The magnetization curve of a spin-(½, 1, 1) Heisenberg strip with three sites, one square and one pendant spin per cell

Each cell n ∈ ℤ has spins aₙ, bₙ and cₙ of lengths ½, 1 and 1 (ħ = 1), and

H = H₀ − h Sᶻ_total, with H₀ = Σₙ [0.75 aₙ·bₙ + aₙ·cₙ + cₙ·aₙ₊₂ + cₙ·cₙ₊₁].

Bound M, the ground state's Sᶻ per cell, for h ≥ 0.

Bounds on energies, M and h are rounded outwards (lower ones down, upper ones up). Widths come from the printed bounds.

Let e(h) be the ground-state energy per cell. At h = 4.5, the translates of

K = 0.75 a₂·b₂ + a₂·c₂ + c₁·a₃ + c₁·c₂ − 2.75 aᶻ₂ − 1.75 aᶻ₃ − 4.5 bᶻ₂ − 2.25 cᶻ₁ − 2.25 cᶻ₂

add up to H. The lowest sectors of K begin at −7.992 for total Sᶻ = 1 (22 states), −9.155 for 2 (13), −9.4732 for 3 (5) and −8.875 for 4 (1). So e(4.5) ≥ −9.474.

Below, L ≤ e comes in the same way from clusters of up to eight spins, with optimized weights. These are separate certificates, which are not printed, and L(4.5) = −9.273 improves on the bound from K. A matrix-product state with ⟨H₀⟩ ≤ ε and magnetization m (both rounded safely) gives e ≤ U = ε − hm, rounded up. Reversing all spins shows that M ≥ 0 for h > 0. A ground state at h is a trial state at h′, so (h′ − h)M ≤ U(h) − L(h′), and the best h′ on each side gives the last column. A cluster certificate proves M = 2.5 for h > 5.693.

h | ε | m | U | L | proved M
0 | −2.9556 | 0 | −2.9556 | −3.14 | within ±0.94
0.5 | −2.8055 | 0.8396 | −3.2253 | −3.425 | 0.17 to 1.24
1 | −2.6598 | 1.0422 | −3.702 | −3.9 | 0.56 to 1.40
1.5 | −2.4764 | 1.1889 | −4.2597 | −4.464 | 0.83 to 1.54
2 | −2.2147 | 1.3384 | −4.8915 | −5.094 | 0.99 to 1.68
2.5 | −1.8728 | 1.4903 | −5.5985 | −5.817 | 1.13 to 1.82
3 | −1.4576 | 1.6414 | −6.3818 | −6.565 | 1.28 to 1.93
3.5 | −0.9777 | 1.7891 | −7.2395 | −7.413 | 1.43 to 2.04
4 | −0.4369 | 1.9333 | −8.1701 | −8.329 | 1.60 to 2.18
4.5 | 0.1694 | 2.076 | −9.1726 | −9.273 | 1.75 to 2.27
5 | 0.84 | 2.2172 | −10.246 | −10.356 | 1.94 to 2.38
5.5 | 1.6475 | 2.3706 | −11.3908 | −11.44 | 2.11 to 2.47
6 | 2.375 | 2.5 | −12.625 | −12.625 | 2.5

The trial magnetization rises at every step of this grid until it saturates.

At h = 3, the rows 2 and 4.5 give (−5.094 + 6.3818)/1 ≤ M ≤ (−6.3818 + 9.273)/1.5. That interval depends on the cluster (a run of sites in the order a₁, b₁, c₁, a₂, …) as follows. The row c₁…a₃ beats the −9.474 of K on the same cluster, because K has simple weights in place of the optimal ones.

best of up to three clusters of each length, by the sum of both L | L(2) | L(4.5) | M(3) | width, as a part of saturation | time
c₁…a₃ | −5.515 | −9.472 | 0.86 to 2.07 | 48% | 0.04 s
c₁…b₃ | −5.504 | −9.472 | 0.87 to 2.07 | 48% | 0.05 s
c₁…c₃ | −5.231 | −9.304 | 1.15 to 1.95 | 32% | 0.2 s
first table (up to 8 spins) | −5.094 | −9.273 | 1.28 to 1.93 | 26% | 0.4 s

The rounded table can't prove an exactly flat plateau, but it limits how wide one can be. A state of magnetization M has ⟨H₀⟩ ≥ L + hM for every row of the first table. To be a ground state it must lie at or below every trial energy, which is possible only between the fields listed here for chosen values of M.

M | ⟨H₀⟩ ≥ | lowest h | highest h
1/2 | −3.14 | 0 | (−2.6598 + 3.14)/(1.0422 − 0.5) ≤ 0.89
3/2 | −2.065 | (−2.065 + 2.4764)/(1.5 − 1.1889) ≥ 1.32 | (−0.4369 + 2.065)/(1.9333 − 1.5) ≤ 3.76